Free energy of the repulsive lattice gas on the square lattice

The infinite square lattice has a site at each integer (x,y). Bonds join sites that differ by (1,0) or (0,1). Each site holds n = 0 or 1 particles. The Boltzmann weight has a factor (1/3)^(nᵢnⱼ) for each bond and 5^nᵢ for each site. Bound κ = lim Z^(1/N), where Z sums these weights on a rectangle of N sites with free boundaries. The free energy per site is −kT ln κ.

Bounds are rounded outwards (lower ones down, upper ones up), and the gaps between them come from the printed numbers.

Let λₙ and μₙ be the growth factors of Z per row on an open strip and on a cylinder, with rows of n sites. Building Z column by column instead uses a matrix S that is symmetric, because the weights are mirror symmetric. Rayleigh's principle for S, with half of a strip as trial vector, gives κ^(n−m) ≥ λₙ/λₘ for odd m < n, and tr Sⁿ gives κⁿ ≤ μₙ for even n (Calkin–Wilf).

Each growth factor is the top eigenvalue of a transfer matrix T. Rows equivalent under spatial symmetry form one class. Entry (i, j) sums the weights of all rows of class j that can follow one of class i.

Strip of 1, on 0, 1: 3T = [3 15; 3 5], so λ₁ = (4 + √46)/3 ≈ 3.5941.
Strip of 2, on 00, 01, 11: 27T = [27 270 225; 27 180 75; 27 90 25] maps (15, 9, 5) to (3960, 2400, 1340), so 3960/15 ≤ 27λ₂ ≤ 1340/5. Numerically, λ₂ ≈ 9.8671.
Cylinder of 2, joined both ways round, on 00, 01, 11: 81T = [81 810 225; 81 540 75; 81 270 25] maps (21, 14, 8) to (14841, 9861, 5681), so 9861/14 ≤ 81μ₂ ≤ 5681/8. Numerically, μ₂ ≈ 8.7057.
Strip of 3, on 000, 001, 010, 011, 101, 111: 243T = [243 2430 1215 4050 6075 3375; 243 1620 1215 2700 2025 1125; 243 2430 405 1350 6075 1125; 243 1620 405 900 2025 375; 243 810 1215 1350 675 375; 243 810 405 450 675 125] maps (29, 17, 20, 11, 10, 6) to (198207, 115587, 138807, 75087, 68967, 41367), so 115587/17 ≤ 243λ₃ ≤ 138807/20. Numerically, λ₃ ≈ 28.234.
Cylinder of 3, on 000, 001, 011, 111: 729T = [729 10935 18225 3375; 729 8505 10125 1125; 729 6075 4725 375; 729 3645 2025 125] maps (53, 35, 22, 13) to (866187, 573687, 360087, 212387), so 212387/13 ≤ 729μ₃ ≤ 573687/35. Numerically, μ₃ ≈ 22.466.
Cylinder of 4, on 0000, 0001, 0011, 0101, 0111, 1111: 6561T = [6561 131220 218700 328050 364500 50625; 6561 109350 145800 218700 182250 16875; 6561 87480 97200 109350 81000 5625; 6561 87480 72900 182250 81000 5625; 6561 65610 48600 72900 33750 1875; 6561 43740 24300 36450 13500 625] maps (20, 13, 8, 9, 5, 3) to (8513505, 5649345, 3452085, 3913785, 2203425, 1291665), so 8513505/20 ≤ 6561μ₄ ≤ 2203425/5. Numerically, μ₄ ≈ 66.229.

Each eigenvalue lies between a Rayleigh quotient and the largest ratio (Tv)ᵢ/vᵢ of a positive vector (Collatz–Wielandt), and what follows uses those enclosures unrounded, or the exact values. The table skips some odd n, takes the best m, and gives the least gap so far in ln κ over the estimated entropy, Δ ≈ 0.600 per site.
n | m | κ ≥ | κ ≤ | gap/Δ | time
2 | 1 | 2.7453 | 2.9506 | 12% | <0.01 s
3 | 1 | 2.8027 | – | 8.6% | <0.01 s
4 | 3 | 2.8439 | 2.8528 | 0.52% | <0.01 s
5 | 3 | 2.8453 | – | 0.44% | <0.01 s
6 | 5 | 2.84625 | 2.84697 | 0.042% | <0.01 s
8 | 7 | 2.846308 | 2.846392 | 0.0049% | <0.01 s
10 | 9 | 2.846309 | 2.846321 | 0.00070% | <0.01 s
12 | 11 | 2.8463093 | 2.8463111 | 0.00011% | 0.03 s
14 | 13 | 2.84630935 | 2.84630963 | 1.6×10⁻⁵% | 0.1 s
16 | 15 | 2.846309357 | 2.846309401 | 2.6×10⁻⁶% | 0.7 s

Parity matters here: λ₃/λ₂ = 2.861 exceeds κ and μ₃^(1/3) = 2.822 is below κ.

Altogether 1.046023192 ≤ ln κ ≤ 1.046023209. With all weights raised to the powers 1 ∓ 0.0005, μ₁₆ gives κ ≤ 2.845674913 and κ ≤ 2.846944174. As ln κ is convex in that power, chords to κ ≥ 2.846309357 bound its slope, the mean log weight per site: 0.44585 ≤ ⟨ln w⟩ ≤ 0.44602. So the entropy has 0.60000 ≤ ln κ − ⟨ln w⟩ ≤ 0.60018.